Quenched free energy of a disordered Blume–Capel chain

An infinite chain has spins σ = 0, ±1. A step adds a spin, with weight x^(1 + σσ′) for its bond, times u if it is ±1 or v if it is 0. Steps are independently of type A with (u, v) = (2, 1) or B with (u, v) = (1, 2), equally likely, and x = 3 throughout. Bound γ = lim ⟨ln Z⟩/N = −βf per step.

Bounds are rounded outwards (lower ones down, upper ones up), as are the least and greatest ratios below. Gaps come from the printed numbers.

The state is the last spin, ±1 or 0. From the old state (row) to the new (column), the transfer matrices are A = [20 3; 12 3] and B = [10 6; 6 6].

By Jensen, averaging Z itself bounds γ from above: (1/2)A + (1/2)B = [30 9; 18 9]/2 has the characteristic polynomial 2λ² − 39λ + 54 and top eigenvalue 18, so γ ≤ 2.8904. Multiplying each type's matrix by some c > 0 only adds ⟨ln c⟩ to γ, but can improve this annealed bound (Morita). Annealing shifts the types' frequencies to 0.606 and 0.394, and c = (2, 3) counters that. It gives [35 12; 21 12], with eigenvalue (47 + √1537)/2 ≈ 43.1023, and subtracting (1/2) ln 2 + (1/2) ln 3 leaves γ ≤ 2.8677. Such weights on runs of 2, 3 and 4 steps give 2.8676285, 2.8676283 and 2.8676283. From below, ln Z is convex in the entries' logarithms, so each entry may be replaced by its geometric mean: [14.14214 4.242641; 8.485281 4.242641] has eigenvalue 16.9706, and γ ≥ 2.8314.

End the product of matrices with the column e = (3, 2), which doesn't change γ. A step M after the k steps W multiplies Z by a weighted mean of the ratios of WMe's components to We's, whatever came earlier. So the mean logarithms of the least and greatest ratio bound γ.
k = 0: Ae = (66, 42): 21 to 22; Be = (42, 30): 14 to 15. So (1/2) ln 21 + (1/2) ln 14 ≤ γ ≤ (1/2) ln 22 + (1/2) ln 15, or 2.841 ≤ γ ≤ 2.900.
k = 1: AAe = (1446, 918): 153/7 to 241/11; ABe = (930, 594): 155/11 to 99/7; BAe = (912, 648): 108/5 to 152/7; BBe = (600, 432): 100/7 to 72/5. So (1/4) ln(153/7) + (1/4) ln(155/11) + (1/4) ln(108/5) + (1/4) ln(100/7) ≤ γ ≤ (1/4) ln(241/11) + (1/4) ln(99/7) + (1/4) ln(152/7) + (1/4) ln(72/5), or 2.8655 ≤ γ ≤ 2.8704.
k = 2: AAAe = (31674, 20106): 1117/51 to 21.905; AABe = (20382, 12942): 14.095 to 719/51; ABAe = (20184, 12888): 716/33 to 21.704; ABBe = (13296, 8496): 14.296 to 472/33; BAAe = (19968, 14184): 197/9 to 416/19; BABe = (12864, 9144): 268/19 to 127/9; BBAe = (13008, 9360): 65/3 to 542/25; BBBe = (8592, 6192): 358/25 to 43/3. The unrounded ratios give 2.86744 ≤ γ ≤ 2.86786.
k = 3: AAAAe = (693798, 440406): 21.904 to 21.905; AAABe = (446466, 283410): 14.095 to 14.096; AABAe = (442344, 280872): 21.702 to 21.703; AABBe = (291408, 185040): 14.297 to 14.298; ABAAe = (441912, 282168): 21.893 to 21.895; ABABe = (284712, 181800): 14.105 to 14.107; ABBAe = (288240, 184176): 1279/59 to 21.679; ABBBe = (190416, 121680): 14.321 to 845/59; BAAAe = (437376, 310680): 21.903 to 1139/52; BAABe = (281472, 199944): 733/52 to 14.097; BABAe = (279168, 198432): 21.700 to 1454/67; BABBe = (183936, 130752): 958/67 to 14.300; BBAAe = (284784, 204912): 1423/65 to 21.893; BBABe = (183504, 132048): 14.107 to 917/65; BBBAe = (186240, 134208): 932/43 to 21.676; BBBBe = (123072, 88704): 14.324 to 616/43. The unrounded ratios give 2.867613 ≤ γ ≤ 2.867648.

Gaps are relative to the plain annealed bound's excess over the last row's midpoint, 0.0228.
k | sequences | γ ≥ | γ ≤ | gap | time
3 | 16 | 2.867613 | 2.867648 | 0.15% | <0.01 s
4 | 32 | 2.8676269 | 2.8676299 | 0.013% | <0.01 s
5 | 64 | 2.86762813 | 2.86762839 | 0.0011% | <0.01 s

The periodic chain AB = [218 138; 138 90] grows at 2.8620 per step, below γ. Long pure stretches, with eigenvalues (23 + √433)/2 and 8 + 2√10, give 2.8743, above γ.